Sturmian bounds for H₈⁷⁺ as a piece of the simple cubic lattice

Nuclei 1–8, each of charge 1, are fixed at (0,1,1), (1,0,1), (1,1,1), (1,2,1), (2,1,0), (2,1,1), (2,1,2) and (3,1,1), in units of 0.8. An electron in ℝ³, at distances r₁, …, r₈ from them, has H = −½Δ − 1/r₁ − … − 1/r₈ in atomic units. We enclose its ground energy E.

Bounds are rounded outwards (lower ones down, upper ones up), and the ratios Mv/v up for E's lower bound and down for its upper one. Gaps and percentages of −E come from the printed bounds.

The point group D₂d makes the sites within {1,8}, {2,4,5,7} and {3,6} equivalent. The table gives the distances Rᵢⱼ, the potential of the other charges Zⱼ, and ⟨H⟩ (rounded up) in each nucleus's own 1s orbital. Distances, overlaps and matrices are shown rounded, but used unrounded.
site | to 1 | to 2 | to 3 | to 4 | to 5 | to 6 | to 7 | to 8 | Σ Zⱼ/Rᵢⱼ | 1s energy
1 | 0 | 1.13 | 0.8 | 1.13 | 1.79 | 1.6 | 1.79 | 2.4 | 5.18 | −4.66
2 | 1.13 | 0 | 0.8 | 1.6 | 1.39 | 1.13 | 1.39 | 1.79 | 5.65 | −4.97
3 | 0.8 | 0.8 | 0 | 0.8 | 1.13 | 0.8 | 1.13 | 1.6 | 7.39 | −5.61
Site 3 gives E ≤ −5.61, and merging all 8 units of charge gives E ≥ −32.

In the inner product of −½Δ + k²/2, k/rᵢ = Σₙ Pᵢₙ/n, where Pᵢₙ projects on the n² Sturmians of shell n about site i (hydrogen orbitals, all with exponent k). So H ≥ −k²/2 exactly when K = Σ ZᵢPᵢₙ/n is at most k (Birman–Schwinger). Past shell N, replacing 1/n by 1/(N+1) raises K and gives a lower bound on E, while replacing it by 0 gives an upper bound. As Σₙ Pᵢₙ = 1, either leaves a finite matrix.

For N = 1, K ≤ 4 + ½Σ ZᵢPᵢ₁, and that sum's nonzero eigenvalues are those of Mᵢⱼ = S(Rᵢⱼ)Zⱼ, with the overlap S(R) = (1+kR)e^(−kR). For a positive v, the top one lies between the least and greatest (Mv)ᵢ/vᵢ (Collatz–Wielandt). At k = 4.7, S(0.8) = 0.111, S(1.13) = 0.031, S(1.39) = 0.011, S(1.6) = 0.0046, S(1.79) = 0.0021 and the rest are under 0.0005. Here are M, with its columns summed over equivalent sites, and a v:
M | 1,8 | 2,4,5,7 | 3,6 | v | Mv/v
1 | 1.000 | 0.066 | 0.115 | 1 | 1.298
2 | 0.033 | 1.027 | 0.142 | 1 | 1.344
3 | 0.115 | 0.284 | 1.111 | 2 | 1.311
So K ≤ 4 + 1.344/2 ≤ 4.7, and E ≥ −11.045.
For the upper bound, K ≥ Σ ZᵢPᵢ₁. At k = 2.5, S(0.8) = 0.406, S(1.13) = 0.226, S(1.39) = 0.140, S(1.6) = 0.092, S(1.79) = 0.063 and S(2.4) = 0.017. Here are M, with its columns summed over equivalent sites, and a v:
M | 1,8 | 2,4,5,7 | 3,6 | v | Mv/v
1 | 1.017 | 0.578 | 0.498 | 5 | 2.606
2 | 0.289 | 1.371 | 0.632 | 6 | 2.560
3 | 0.498 | 1.265 | 1.406 | 9 | 2.525
So K reaches 2.525 ≥ 2.5, and E ≤ −3.125.

More shells, with k tuned, give these bounds in interval arithmetic. Only functions invariant under D₂d are needed, as the ground state is positive.
N | functions | tail 8/(N+1) | lower | upper | gap/(−E) | time
1 | 3 | 4 | −10.9 | −3.1 | 106% | 50 ms
2 | 10 | 8/3 | −7.84 | −5.24 | 35% | 30 ms
3 | 24 | 2 | −7.43 | −6.65 | 11% | 30 ms
4 | 46 | 8/5 | −7.37 | −7.19 | 2.5% | 40 ms
6 | 124 | 8/7 | −7.343 | −7.315 | 0.38% | 60 ms
8 | 260 | 8/9 | −7.338 | −7.326 | 0.16% | 0.1 s
12 | 770 | 8/13 | −7.3347 | −7.3309 | 0.052% | 1.1 s
16 | 1704 | 8/17 | −7.3340 | −7.3322 | 0.025% | 5.1 s
From N = 8 to 16 the gap falls like N^−2.7. The upper bound passes site 3's −5.61 by N = 3. An uncertified Ritz calculation in 380 Gaussians gives −7.3332.

A cut only misprices the weight beyond it. Here, uncertified, are the N = 16 trial state's weights ⟨Pᵢₙ⟩ in percent, the Gaussians' ⟨1/rᵢ⟩ = −∂E/∂Zᵢ, and the same derivative of the N = 2 lower bound.
site | n=1 | 2 | 3 | 4 | 5 | n>5 | ⟨1/rᵢ⟩ | at N=2
1 | 5.2 | 20.3 | 35.7 | 26.2 | 8.5 | 4.1 | 0.865 | 1.14
2 | 10.8 | 32.5 | 39.2 | 14.7 | 1.4 | 1.4 | 1.06 | 1.26
3 | 40.5 | 41.4 | 15.2 | 1.8 | 0.6 | 0.5 | 1.61 | 1.85
So ⟨−½Δ⟩ ≈ −7.333 + 2×0.865 + 4×1.06 + 2×1.61 ≈ 1.9. Cutting only some sites from 12 shells to 2 drops the lower bound from −7.335 to −7.546 for {1,8} (2.9% of −E), −7.523 for {2,4,5,7} (2.6%) and −7.354 for {3,6} (0.26%).

Changing the charge of {2,4,5,7}, at N = 12:
charge | E
0.25 | [−4.2351, −4.2324]
0.5 | [−5.2464, −5.2435]
0.75 | [−6.2808, −6.2776]
1 | [−7.3347, −7.3309]
1.25 | [−8.4058, −8.4010]
1.5 | [−9.4928, −9.4865]
E is concave in it, with slope −4⟨1/r₂⟩. So the chords from 1 to 0.75 and 1.25 prove 1.0 ≤ ⟨1/r₂⟩ ≤ 1.08.